Bottom of the lowest band, from local energies, in a face-centred cubic lattice with space group Fd3̄m

A particle in the infinite continuum has H = −∇² + V, where

V = 2 C₁ + 0.2 C₂ + 2 C₃
C₁ = sin(x + y) sin z + cos(x − y) cos z
C₂ = cos(3x + y + z) + cos(3x + y − z) + cos(3x − y + z) − cos(3x − y − z) + cyclic
C₃ = cos 2x cos 2y cos 2z

Lengths are in units of a/2π and energies of (2πħ/a)²/2m, for a cube of side a. Reciprocal vectors G = (h, j, l) have integer entries that are all even or all odd, and |G|² = h² + j² + l². Bound the least energy E₀, which is measured from V's mean. “+ cyclic” adds the two images, under x → y → z → x, of all the terms before it in its sum.

Bounds are rounded outwards (lower ones down, upper ones up). Percentages come from the printed numbers.

Term by term V ≥ −(2×2 + 0.2×12 + 2×1) = −8.4, and subdividing the cell proves V ≥ v = −2.44. To improve on E₀ ≥ −2.44, write H = (∇ + ∇S)†·(∇ + ∇S) + ε, with S real and periodic. Here ε = V + ∇²S − |∇S|² is the local energy of exp(−S). The first term is nonnegative and annihilates exp(−S), so min ε ≤ E₀ ≤ max ε (Barta).

Build S from C₁, C₂ and C₃. Each symmetrized wave C below has −∇²C = tC, so its coefficient in ∇Cᵢ·∇Cⱼ is that in CᵢCⱼ times (tᵢ + tⱼ − t)/2.

wave | t | size at most
C₁ | 3 | 2
C₂ | 11 | 12
C₃ | 12 | 1
C₄ = cos(2x + 2y) − cos(2x − 2y) + cyclic | 8 | 6
C₅ = cos 4x + cos 4y + cos 4z | 16 | 3
C₆ = cos(3x + 3y + z) − cos(3x + 3y − z) + cos(3x − 3y + z) + cos(3x − 3y − z) + cyclic | 19 | 12
C₇ = cos 4x sin 2y sin 2z + cyclic | 24 | 3
C₈ = cos(5x + y + z) − cos(5x + y − z) − cos(5x − y + z) − cos(5x − y − z) + cyclic | 27 | 12
C₉ = sin(3x + 3y) sin 3z + cos(3x − 3y) cos 3z | 27 | 2
C₁₀ = cos(4x + 4y) + cos(4x − 4y) + cyclic | 32 | 6
C₁₁ = cos(5x + 3y + z) + cos(5x + 3y − z) − cos(5x − 3y + z) + cos(5x − 3y − z) + cos(5x + y + 3z) − cos(5x + y − 3z) + cos(5x − y + 3z) + cos(5x − y − 3z) + cyclic | 35 | 24
C₁₂ = sin 4x sin 4y cos 2z + cyclic | 36 | 3
C₁₃ = sin 6x sin 2y + sin 6x sin 2z + cyclic | 40 | 6
C₁₄ = cos(5x + 3y + 3z) + cos(5x + 3y − 3z) + cos(5x − 3y + 3z) − cos(5x − 3y − 3z) + cyclic | 43 | 12
C₁₅ = cos 6x cos 2y cos 2z + cyclic | 44 | 3
C₁₆ = cos 4x cos 4y cos 4z | 48 | 1

C₁² = 1/2 − (1/4) C₄ + (1/2) C₃, so |∇C₁|² = 3/2 + (1/4) C₄ − (3/2) C₃
C₁C₂ = C₄ + 3 C₃ + C₅ + C₇, so ∇C₁·∇C₂ = 3 C₄ + 3 C₃ − C₅ − 5 C₇
C₁C₃ = (1/8) C₁ + (1/16) C₂ + (1/16) C₆ + (1/8) C₉, so ∇C₁·∇C₃ = (3/4) C₁ + (1/8) C₂ − (1/8) C₆ − (3/4) C₉
C₂² = 6 − 3 C₄ + 12 C₃ − 8 C₇ + 2 C₁₀ − 4 C₁₂ − 2 C₁₃ + 2 C₁₅, so |∇C₂|² = 66 − 21 C₄ + 60 C₃ + 8 C₇ − 10 C₁₀ + 28 C₁₂ + 18 C₁₃ − 22 C₁₅
C₂C₃ = (3/4) C₁ + (1/4) C₂ + (1/8) C₆ − (1/8) C₈ + (1/8) C₁₁ + (1/8) C₁₄, so ∇C₂·∇C₃ = (15/2) C₁ + (3/2) C₂ + (1/4) C₆ + (1/4) C₈ − (3/4) C₁₁ − (5/4) C₁₄
C₃² = 1/8 + (1/8) C₅ + (1/16) C₁₀ + (1/8) C₁₆, so |∇C₃|² = 3/2 + (1/2) C₅ − (1/4) C₁₀ − (3/2) C₁₆

For S = s₁C₁ + s₂C₂ + s₃C₃, ε has mean −1.5 s₁² − 66 s₂² − 1.5 s₃², and its terms include C₁ times 2 − 3 s₁ − 1.5 s₁s₃ − 15 s₂s₃, C₂ times 0.2 − 11 s₂ − 0.25 s₁s₃ − 3 s₂s₃ and C₃ times 2 − 12 s₃ + 1.5 s₁² − 6 s₁s₂ − 60 s₂².

The coefficients 2/3, 1/55 and 1/6 would make ∇²S cancel V. Tuned for a term-by-term estimate, S = 0.59 C₁ + 0.015 C₂ + 0.2 C₃ gives
ε = −0.597 + 0.008 C₁ − 0.0035 C₂ + 0.05555 C₃ − 0.1354 C₄ − 0.0023 C₅ + 0.028 C₆ + 0.0867 C₇ − 0.0015 C₈ + 0.177 C₉ + 0.01225 C₁₀ + 0.0045 C₁₁ − 0.0063 C₁₂ − 0.00405 C₁₃ + 0.0075 C₁₄ + 0.00495 C₁₅ + 0.06 C₁₆.
The waves add up to at most 2.2905 in size, so E₀ ≥ −2.888, which is no better than v.

Tuned for the true minimum, S = 0.45 C₁ + 0.016 C₂ + 0.16 C₃ gives
ε = −0.359046 + 0.5036 C₁ − 0.00168 C₂ + 0.32519 C₃ − 0.088449 C₄ + 0.0016 C₅ + 0.01672 C₆ + 0.069952 C₇ − 0.00128 C₈ + 0.108 C₉ + 0.00896 C₁₀ + 0.00384 C₁₁ − 0.007168 C₁₂ − 0.004608 C₁₃ + 0.0064 C₁₄ + 0.005632 C₁₅ + 0.0384 C₁₆.
At (0, 0, π), ε ≈ −0.714, and subdivision proves −0.732 ≤ ε ≤ 0.88 everywhere.

Since min ε is concave in S, it can be maximized numerically, and then proved by subdivision. The listed waves join S in order of their terms' sizes in the last ε above. The shortfall is measured from the upper end of −0.55727 ≤ E₀ ≤ −0.55726, which Ritz's method and a Schur complement give in 795 fully symmetric functions (the ground state is positive, so it has that symmetry).

waves in S | rounded coefficients of C₁, C₂, C₃ | E₀ ≥ | relative shortfall | time
C₁, C₂ and C₃ | 0.45, 0.016, 0.16 | −0.726 | 30% | 0.5 s
+ C₄, C₉ | 0.49, 0.015, 0.17 | −0.680 | 22% | 0.6 s
+ C₆, C₇, C₁₁ | 0.52, 0.016, 0.18 | −0.622 | 12% | 0.8 s
+ C₅, C₈, C₁₀, C₁₂, C₁₃, C₁₄, C₁₅, C₁₆ | 0.56, 0.014, 0.19 | −0.570 | 2.3% | 1.1 s

Second-order perturbation theory gives −2²×(1/2)/3 − 0.2²×6/11 − 2²×(1/8)/12 ≈ −0.7302, which is provably too low, by about 31% of |E₀|.

Scale V by λ, and compare the first row's bound and relative shortfall with those of the Schur complement on the 5 functions of least t, which lowers λV among the rest to a floor proved afresh for each λ. Barta's bounds use the unrounded coefficients.

λ | E₀ at most | floor of λV | rounded coefficients in S | Barta | Schur
0.25 | −0.0433055 | −0.61 | 0.15, 0.004, 0.042 | −0.0690 (59%) | −0.0433068 (0.0030%)
1 | −0.55726 | −2.44 | 0.45, 0.016, 0.16 | −0.726 (30%) | −0.55790 (0.11%)
4 | −4.351 | −9.75 | 0.99, 0.046, 0.49 | −4.86 (12%) | −4.439 (2.0%)
16 | −23.1 | −39 | 1.9, 0.11, 1.5 | −25.2 (9.1%) | −36.8 (59%)

Barta's bound is the higher only at λ = 16.